Testing the textbook uncertainty estimate for a Coulomb-plus-quartic potential in four dimensions

(a) A particle in four dimensions has H = −∇² + V with V = r⁴/4 − 1/r (ħ²/2m = 1). E₀ is its lowest energy with angular momentum ℓ = 1. The kinetic energy here is at least 9/⟨r²⟩. Let C be the minimum over s > 0 of F = 9/s² + V(s). Prove or refute the claim E₀ ≥ C.
(b) As in (a), with V = r⁴ − 1/r.
(c) As in (a), with V = 4r⁴ − 1/r.

Bounds, including those on C, are rounded outwards (lower ones down, upper ones up). Gaps and percentages come from the rounded numbers as printed.

(a) Writing ψ = rYf(r), with Y a spherical harmonic, makes f a radial function in 6 dimensions, with ∇²f = f″ + 5f′/r and weight r⁵.

Jensen's inequality would settle it if V were convex in r², but −1/r is concave in it. Here F = s⁴/4 − 1/s + 9/s², and
  s²(F − 181/40) = s⁶/4 − 181s²/40 − s + 9 = (s − 8/5)²(s⁴/4 + 4s³/5 + 48s²/25 + 512s/125 + 249211/115000) + (86247/57500)(s − 842/555)² ≥ 0
while F(8/5) = 1024/625 − 5/8 + 225/64 < 4.530. So C is at most that, and at least 181/40 = 4.525.

For real W(r), integrating ‖f′ + Wf‖² by parts gives H = A†A + U, with A = d/dr + W and U = V + div W − W², where div W = W′ + 5W/r (it is enough to treat f that vanish near r = 0). As A†A ≥ 0, E₀ ≥ inf U, and a number lies under U if the difference can be written with no negative term. With W = br² + a, U = (1/4 − b²)r⁴ − 2abr² + 7br − a² + (5a − 1)/r, and inf U is largest near a = 0.763 and b = 0.488. For W = 12r²/25 + 4/5,
  div W = 84r/25 + 4/r and W² = 144r⁴/625 + 96r²/125 + 16/25
  U = 49r⁴/2500 − 96r²/125 + 84r/25 − 16/25 + 3/r
  r(U − 19/4) = 49r⁵/2500 − 96r³/125 + 84r²/25 − 539r/100 + 3 = (r − 3/2)²[(r − 3)²(49r/2500 + 2201/15000) + 89r²/3000 + 683r/10000] + 17r/8000 + 573/20000 ≥ 0
so E₀ ≥ 19/4 = 4.75. That exceeds C, so the claim is true here.

Upper bound. The mean energy of any trial state is at least E₀. The state f = e^(−a²r²/2) has ⟨rⁿ⁺²⟩/⟨rⁿ⟩ = (n + 6)/(2a²) and ⟨r⟩ = 15√π/(16a), and kinetic energy 3a². So ⟨H⟩ = 3a² + 3/a⁴ − 3√π·a/8, which has a minimum near a = 1.14, and a = 7/6 gives E₀ ≤ 49/12 + 3888/2401 − 7√π/16 < 4.928.

So 4.750 ≤ E₀ ≤ 4.928, a gap of 4.6% of the kinetic energy (3.88). Numerically (uncertified) E₀ ≈ 4.8894. On the same scale the lower bound misses it by 3.6%, and the upper by 0.99%. C ≈ 4.5288 lies below the numerical E₀ by 9.3% of that scale.

(b) Jensen's inequality would settle it if V were convex in r², but −1/r is concave in it. Here F = s⁴ − 1/s + 9/s², and
  s²(F − 147/20) = s⁶ − 147s²/20 − s + 9 = (s − 5/4)²(s⁴ + 5s³/2 + 75s²/16 + 125s/16 + 1097/1280) + 4(s − 5665/4096)² + 39871/4194304 ≥ 0
while F(5/4) = 625/256 − 4/5 + 144/25 = 47369/6400 < 7.41. So C is at most that, and at least 147/20 = 7.35.

With W = br² + a, U = (1 − b²)r⁴ − 2abr² + 7br − a² + (5a − 1)/r, and inf U is largest near a = 0.937 and b = 0.978. For W = 19r²/20 + 1,
  div W = 133r/20 + 5/r and W² = 361r⁴/400 + 19r²/10 + 1
  U = 39r⁴/400 − 19r²/10 + 133r/20 − 1 + 4/r
  r(U − 347/45) = 39r⁵/400 − 19r³/10 + 133r²/20 − 392r/45 + 4 = (r − 4/3)²[(r − 2)²(39r/400 + 421/800) + 99r²/800 + 67r/200] + (29/72)(r − 4/5)² ≥ 0
so E₀ ≥ 347/45 > 7.71. That exceeds C, so the claim is true here.

Upper bound. The state f = e^(−a²r²/2) has ⟨rⁿ⁺²⟩/⟨rⁿ⟩ = (n + 6)/(2a²) and ⟨r⟩ = 15√π/(16a), and kinetic energy 3a². So ⟨H⟩ = 3a² + 12/a⁴ − 3√π·a/8, which has a minimum near a = 1.43, and a = 7/5 gives E₀ ≤ 147/25 + 7500/2401 − 21√π/40 < 8.08.

So 7.71 ≤ E₀ ≤ 8.08, a gap of 6.1% of the kinetic energy (6.11). Numerically (uncertified) E₀ ≈ 8.005. On the same scale the lower bound misses it by 4.8%, and the upper by 1.2%. C ≈ 7.394 lies below the numerical E₀ by 10% of that scale.

(c) Jensen's inequality would settle it if V were convex in r², but −1/r is concave in it. Here F = 4s⁴ − 1/s + 9/s², and
  s²(F − 359/30) = 4s⁶ − 359s²/30 − s + 9 = (s − 1)²(4s⁴ + 8s³ + 12s² + 16s + 3/2) + (98/15)(s − 15/14)² ≥ 0
while F(1) = 4 − 1 + 9 = 12. So C is at most that, and at least 359/30 > 11.96.

With W = br² + a, U = (4 − b²)r⁴ − 2abr² + 7br − a² + (5a − 1)/r, and inf U is largest near a = 1.16 and b = 1.96. For W = 19r²/10 + 6/5,
  div W = 133r/10 + 6/r and W² = 361r⁴/100 + 114r²/25 + 36/25
  U = 39r⁴/100 − 114r²/25 + 133r/10 − 36/25 + 5/r
  r(U − 63/5) = 39r⁵/100 − 114r³/25 + 133r²/10 − 351r/25 + 5 = (r − 1)²[(r − 3/2)²(39r/100 + 29/20) + r²/2 + 33r/400 + 203/360] + (6889/3600)(r − 65/83)² ≥ 0
so E₀ ≥ 63/5 = 12.6. That exceeds C, so the claim is true here.

Upper bound. The state f = e^(−a²r²/2) has ⟨rⁿ⁺²⟩/⟨rⁿ⟩ = (n + 6)/(2a²) and ⟨r⟩ = 15√π/(16a), and kinetic energy 3a². So ⟨H⟩ = 3a² + 48/a⁴ − 3√π·a/8, which has a minimum near a = 1.80, and a = 9/5 gives E₀ ≤ 243/25 + 10000/2187 − 27√π/40 < 13.10.

So 12.60 ≤ E₀ ≤ 13.10, a gap of 5.2% of the kinetic energy (9.65). Numerically (uncertified) E₀ ≈ 13.011. On the same scale the lower bound misses it by 4.3%, and the upper by 0.92%. C ≈ 11.995 lies below the numerical E₀ by 11% of that scale.